Bounds on BHeH⁶⁺ (line with spacings R and 3R/2, R = 1 bohr) carried over from other molecules

Two electrons move in the continuum around fixed nuclei: H, He and B lie on a line in that order, with spacings R and 3R/2, where R = 1. In atomic units Ĥ = h₁ + h₂ + 1/r₁₂, with h = −∇²/2 − 1/r_H − 2/r_He − 5/r_B. Energies omit the nuclear repulsion, 2/1 + 10/1.5 + 5/2.5 ≈ 10.667. The point group is C∞v, of whose rotations about the z axis only multiples of 45° are used to sort the states. How well do certified results for other charges and sizes bound the energy E of its lowest singlet and triplet, with no new integral?

Bounds are rounded outwards (lower ones down, upper ones up), with L/κ and its weighted sum rounded down. Percentages come from the printed numbers.

Let another molecule have the certified lower bound L, and fit on some of these centres when enlarged κ times. Scaling gives κT − ΣZ/r + 1/r₁₂ ≥ L/κ with its charges Z, where T is the kinetic energy. From a library of solved molecules of comparable charge and size, a linear program picks some, with weights w that use no more repulsion than Ĥ has (Σw ≤ 1), and leave a share t = 1 − Σwκ ≥ 0 of T. If charges totalling z are missing once w is rounded down, they and tT are bounded like a hydrogenic atom, which costs z²/t for singlets and 5z²/(8t) for triplets. Then E is at least Σ wL/κ less that cost. Each row names a molecule, its charges and the centres that it is put on, and κ is the first two centres' distance here over that in the molecule (rounded up if irrational). The linear program is run with molecules of up to two and then three centres, and a run is left out if it closes under a tenth of the remaining gap to the direct upper bound below.

singlets of diatomics | L | κ | Z at H | Z at He | Z at B | L/κ | w
BLi⁶⁺ (5, 3) on B, He | −26.053 | 1.5/1.5 = 1 | 0 | 3 | 5 | −26.053 | 2/3
BLi⁶⁺ (5, 3) on B, H | −24.434 | 2.5/2.5 = 1 | 3 | 0 | 5 | −24.434 | 1/3
weighted sum |  | 1 | 1 | 2 | 5 | −25.5134 | 1

No charge is missing, so E ≥ −25.5134. From above, the library's best singlet trial function for this shape, that of BH₂⁵⁺ (1, 1, 5) on H, He, B, with κ = 1, has T ≤ 22.019, 1/r₁₂ ≤ 2.814 and Σ1/r ≥ 0.802 at H, 1.339 at He and 9.371 at B, so E ≤ 22.019 + (2.814 − 0.802 − 2·1.339 − 5·9.371) ≤ −25.502.

triplets of diatomics | L | κ | Z at H | Z at He | Z at B | L/κ | w
BLi⁶⁺ (5, 3) on B, He | −21.731 | 1.5/1.5 = 1 | 0 | 3 | 5 | −21.731 | 2/3
BLi⁶⁺ (5, 3) on B, H | −19.815 | 2.5/2.5 = 1 | 3 | 0 | 5 | −19.815 | 1/3
weighted sum |  | 1 | 1 | 2 | 5 | −21.0924 | 1

No charge is missing, so E ≥ −21.0924.

triplets of up to three centres | L | κ | Z at H | Z at He | Z at B | L/κ | w
BeH₂⁴⁺ (1, 1, 4) on H, He, B | −11.614 | 1/1.25 = 0.8 | 1 | 1 | 4 | −14.518 | 5/9
BeHe₂⁶⁺ (2, 2, 4) on H, He, B | −16.186 | 1/1 = 1 | 2 | 2 | 4 | −16.186 | 2/9
OB¹¹⁺ (8, 5) on B, He | −56.676 | 1.5/1 = 1.5 | 0 | 5 | 8 | −37.784 | 1/9
FBe¹¹⁺ (9, 4) on B, He | −61.077 | 1.5/1 = 1.5 | 0 | 4 | 9 | −40.718 | 1/9
weighted sum |  | 1 | 1 | 2 | 5 | −20.3849 | 1

No charge is missing, so E ≥ −20.3849. From above, the library's best triplet trial function for this shape, that of CHeH⁷⁺ (1, 2, 6) on H, He, B, with κ = 1.25, has T ≤ 21.452, 1/r₁₂ ≤ 0.967 and Σ1/r ≥ 1.540 at H, 3.037 at He and 7.048 at B, so E ≤ 21.452/1.25² + (0.967 − 1.540 − 2·3.037 − 5·7.048)/1.25 ≤ −19.780.

Solving this system directly shows the losses. In brackets is each bound's distance from the direct upper bound, relative to the ionization energy (the ion's ground energy, from a separate trial function, less this level's upper bound: −14.238 + 25.510 = 11.272 for ¹Σ⁺, −14.238 + 19.873 = 5.635 for ³Σ⁺):

spin | direct enclosure | direct, without electron repulsion | carried lower bounds | carried upper bound
singlet | [−25.5102180, −25.5101999] | −28.490 (26%) | −25.5134 (0.028%) | −25.502 (0.073%)
triplet | [−19.873596, −19.873460] | −20.650 (14%) | −21.0924 (22%), −20.3849 (9.1%) | −19.780 (1.7%)

The carried bounds alone put the triplet at least 5.1171 above the singlet.